Replacing an exponential by a rational function for an exponential well in two dimensions

(a) A particle in two dimensions has H = −∇² + V with V = −20e^(−r) (ħ²/2m = 1). E₀ is its lowest energy with angular momentum ℓ = 2. Enclose E₀ using only rational arithmetic for the lower bound.
(b) As in (a), with V = −40e^(−r).

Bounds are rounded outwards (lower ones down, upper ones up). Gaps and percentages come from the rounded numbers as printed.

(a) Writing ψ = r²e^(2iθ)f(r) makes f a radial function in 6 dimensions, with ∇²f = f″ + 5f′/r and weight r⁵.

For real W(r), integrating ‖f′ + Wf‖² by parts gives H = A†A + U, with A = d/dr + W and U = V + div W − W², where div W = W′ + 5W/r (it is enough to treat f that vanish near r = 0). As A†A ≥ 0, E₀ ≥ inf U, and a number lies under U if the difference can be written with no negative term. Cutting the series of e^r makes the well deeper, so V may be replaced by a rational function under it.

With V ≥ −20/(1 + r) and W = 3/2,
  div W − W² = −3(3r − 10)/(4r)
  r(r + 1)(U + 43/8) = 25r²/8 − 75r/8 + 15/2 = (25/8)(r − 3/2)² + 15/32 ≥ 0
so E₀ ≥ −43/8 = −5.375.

With V ≥ −20/(1 + r + r²/2) and W = 3/2,
  div W − W² = −3(3r − 10)/(4r)
  r(r² + 2r + 2)(U + 23/8) = 5r³/8 + 35r²/4 − 95r/4 + 15 = (5/8)r(r − 1)² + 10(r − 39/32)² + 75/512 ≥ 0
so E₀ ≥ −23/8 = −2.875.

With V ≥ −20/(1 + r + r²/2 + r³/6) and W = 3/2,
  div W − W² = −3(3r − 10)/(4r)
  r(r³ + 3r² + 6r + 6)(U + 7/3) = r⁴/12 + 31r³/4 + 23r² − 149r/2 + 45 = (r − 1)²(r²/12 + 95r/12 + 123/4) + 8(r − 4/3)² + 5r/12 + 1/36 ≥ 0
so E₀ ≥ −7/3 > −2.334.

Upper bound. With the true V, f = e^(−ar) has ⟨H⟩ = a² − 20(2a/(2a + 1))⁶, least near a = 1.71. For a = 5/3, E₀ ≤ 25/9 − 20(10/13)⁶ < −1.365.

So −2.334 ≤ E₀ ≤ −1.365, a gap of 32% of the kinetic energy (3.00). Numerically (uncertified) E₀ ≈ −1.4003. On the same scale the lower bounds −5.375, −2.875 and −2.334 miss it by 132%, 49% and 31%, and the upper by 1.2%.

(b) With V ≥ −40/(1 + r) and W = 2,
  div W − W² = −2(2r − 5)/r
  r(r + 1)(U + 14) = 10r² − 20r + 10 = 10(r − 1)² ≥ 0
so E₀ ≥ −14.

With V ≥ −40/(1 + r + r²/2) and W = 12r/(r² + 2r + 2),
  div W − W² = −24(r − 2)(4r + 3)/(r² + 2r + 2)²
  (r² + 2r + 2)²(U + 19/2) = 19r⁴/2 + 38r³ − 100r² + 36r + 22 = r(r − 6/5)²(19r/2 + 304/5) + (806/25)(r − 4/5)² + 4r/125 + 854/625 ≥ 0
so E₀ ≥ −19/2 = −9.5.

With V ≥ −40/(1 + r + r²/2 + r³/6) and W = 5/2,
  div W − W² = −25(r − 2)/(4r)
  r(r³ + 3r² + 6r + 6)(U + 9) = 11r⁴/4 + 83r³/4 + 54r² − 297r/2 + 75 = r(r − 1)²(11r/4 + 105/4) + (415/4)(r − 699/830)² + 9399/6640 ≥ 0
so E₀ ≥ −9.

Upper bound. With the true V, f = e^(−ar) has ⟨H⟩ = a² − 40(2a/(2a + 1))⁶, least near a = 2.60. For a = 5/2, E₀ ≤ 25/4 − 40(5/6)⁶ = −41675/5832 < −7.14.

So −9.00 ≤ E₀ ≤ −7.14, a gap of 27% of the kinetic energy (6.90). Numerically (uncertified) E₀ ≈ −7.355. On the same scale the lower bounds −14.00, −9.50 and −9.00 miss it by 96%, 31% and 24%, and the upper by 3.1%.